Density-matrix conditions for resorcinol in the Hubbard model

The molecule is C₆H₆O₂, with the SMILES Oc1cccc(O)c1. Its eight heavy atoms, numbered in that order, have one π orbital each, and the eight bonds are 1–2–…–7, 2–8 and 6–8. The Hamiltonian is H = −t Σ hᵢⱼ + Σ εᵢnᵢ + U Σ nᵢ↑nᵢ↓, where hᵢⱼ = Σσ (c†ᵢσ cⱼσ + h.c.) hops along a bond. Here t = 1 and U = 1, so energies are in units of t. The site energy εᵢ is −2.5 on oxygens 1 and 7, and 0 elsewhere.

We bound E₀, the lowest energy of this finite lattice model with 10 π electrons and any spin, by minimizing ⟨H⟩ under conditions that every two-electron density matrix obeys. The dual solutions are verified in interval arithmetic.

Bounds are rounded outwards (lower ones down, upper ones up). Gaps, gains and their percentages come from the printed numbers.

The Hückel levels are −3.018, −2.893, −1.715, −0.890, −0.754, 1.045, 1.146 and 2.078, so 10 free electrons close a shell below a gap of 1.799. The best determinant found gives E₀ ≤ −15.1067 and a Lanczos vector of spin 0 over 3136 determinants gives E₀ ≤ −15.2020, a correlation energy of 0.0953.

Averaged over spin rotations and the symmetry (1↔7, 2↔6, 3↔5), the one- and two-electron density matrices have 583 distinct entries, which fix ⟨H⟩ and are tied by ⟨Σnᵢ⟩ = 10 and ⟨c†c(Σnᵢ − 10)⟩ = 0. Condition D asks for ⟨A†A⟩ ≥ 0 for every combination A of products cc, which gives blocks of 36 singlet and 28 triplet pairs. Alone, it lets all 45 electron pairs take the ground state of two electrons with the one-body terms divided by 9. That energy is at least −0.6580 for a singlet and −0.6568 for a triplet, so E₀ ≥ 45×(−0.6580) = −29.6100. This puts 6.02 electrons in one orbital.

Q does the same for c†c†, and G for c†c less a constant, with 64 charge and 64 spin operators. T1 and T2 ask for ⟨A†A + AA†⟩ ≥ 0 with A made of ccc or of c†cc, in which three-electron terms cancel; T2 has 512 spin-½ and 224 spin-3/2 operators. Symmetry splits the blocks further.

conditions | largest block | seconds | E₀ ≥ | gap/correlation energy
DQ | 21 | 0.6 | −15.425 | 234%
DG | 34 | 1.6 | −15.2246 | 24%
DQG | 34 | 1.9 | −15.2163 | 15%
DQG + T1 | 85 | 5.1 | −15.2044 | 2.5%
DQG + T2 terms within a bond | 34 | 1.9 | −15.2163 | 15%
DQG + T2 terms on any two atoms | 92 | 2.9 | −15.2114 | 9.9%
DQG + T1 + T2 | 260 | 50 | −15.2025 | 0.52%

The optima found violate the missing conditions by these lowest eigenvalues, for A with a unit vector of coefficients over distinct products of spin orbitals.

optimum | Q (singlet, triplet) | G (charge, spin) | T1 (spin ½, 3/2) | T2 (spin ½, 3/2)
D | −4.0, −4.0 | −19, −24 | −4.0, −4.0 | −24, −24
DQ | imposed | −0.087, −0.087 | −0.033, −0.014 | −0.12, −0.088
DG | −0.010, −0.0010 | imposed | −0.0094, −0.0031 | −0.013, −0.0053
DQG | imposed | imposed | −0.0028, −0.0030 | −0.0062, −0.0034
DQG + T1 | imposed | imposed | imposed | −0.00066, −0.00022

A most violated T2 operator at the DQG optimum has 1%, 38% and 61% of its weight on one, two and three atoms. Of the 0.0138 that T1 and T2 gain together, T1 alone brings 86% and T2 within bonds 0%. Taking one block out of DQG lowers its unrounded bound by 0.073 for G's spin block, 0.023 for G's charge block, 0.006 for Q's singlets and 0.004 for D's singlets, and by under 0.001 for Q's triplets or D's triplets. Some of the uncertified optimal moments compare with the symmetry-averaged trial state's as follows.

moment | DQ | DQG | all five | trial state
⟨n₁⟩ | 1.915 | 1.913 | 1.913 | 1.913
⟨n₂⟩ | 0.969 | 0.960 | 0.959 | 0.959
⟨n₃⟩ | 1.069 | 1.076 | 1.076 | 1.076
⟨n₄⟩ | 1.012 | 1.011 | 1.011 | 1.011
⟨n₈⟩ | 1.083 | 1.091 | 1.091 | 1.091
⟨n₁↑n₁↓⟩ | 0.915 | 0.915 | 0.914 | 0.914
⟨n₂↑n₂↓⟩ | 0.148 | 0.197 | 0.201 | 0.201
⟨n₃↑n₃↓⟩ | 0.193 | 0.252 | 0.256 | 0.257
⟨n₄↑n₄↓⟩ | 0.165 | 0.217 | 0.222 | 0.222
⟨n₈↑n₈↓⟩ | 0.200 | 0.259 | 0.265 | 0.265
⟨h₁₂⟩ | 0.585 | 0.594 | 0.596 | 0.596
⟨h₂₃⟩ | 1.229 | 1.247 | 1.248 | 1.248
⟨h₂₈⟩ | 1.250 | 1.267 | 1.269 | 1.269
⟨h₃₄⟩ | 1.301 | 1.318 | 1.320 | 1.321
⟨S₁·S₂⟩ | −0.036 | −0.033 | −0.033 | −0.033
⟨S₂·S₃⟩ | −0.265 | −0.184 | −0.178 | −0.178
⟨S₂·S₈⟩ | −0.274 | −0.188 | −0.184 | −0.184
⟨S₃·S₄⟩ | −0.293 | −0.205 | −0.201 | −0.201
natural occupation 4 | 1.972 | 1.984 | 1.986 | 1.986
natural occupation 5 | 1.972 | 1.983 | 1.985 | 1.986
natural occupation 6 | 0.028 | 0.017 | 0.016 | 0.015
natural occupation 7 | 0.028 | 0.016 | 0.013 | 0.013

As the electron number N varies, the first three rungs give these lower bounds.

N | best determinant | trial spin | E₀ ≤ | DQ | DG | DQG | last gap/correlation energy
8 | −14.606 | 1 | −14.666 | −14.875 | −14.738 | −14.702 | 60%
9 | −14.937 | 1/2 | −15.021 | −15.234 | −15.082 | −15.050 | 35%
10 | −15.1067 | 0 | −15.2020 | −15.425 | −15.2246 | −15.2163 | 15%
11 | −13.545 | 1/2 | −13.621 | −13.788 | −13.715 | −13.647 | 34%
12 | −11.866 | 1 | −11.912 | −12.011 | −12.021 | −11.936 | 52%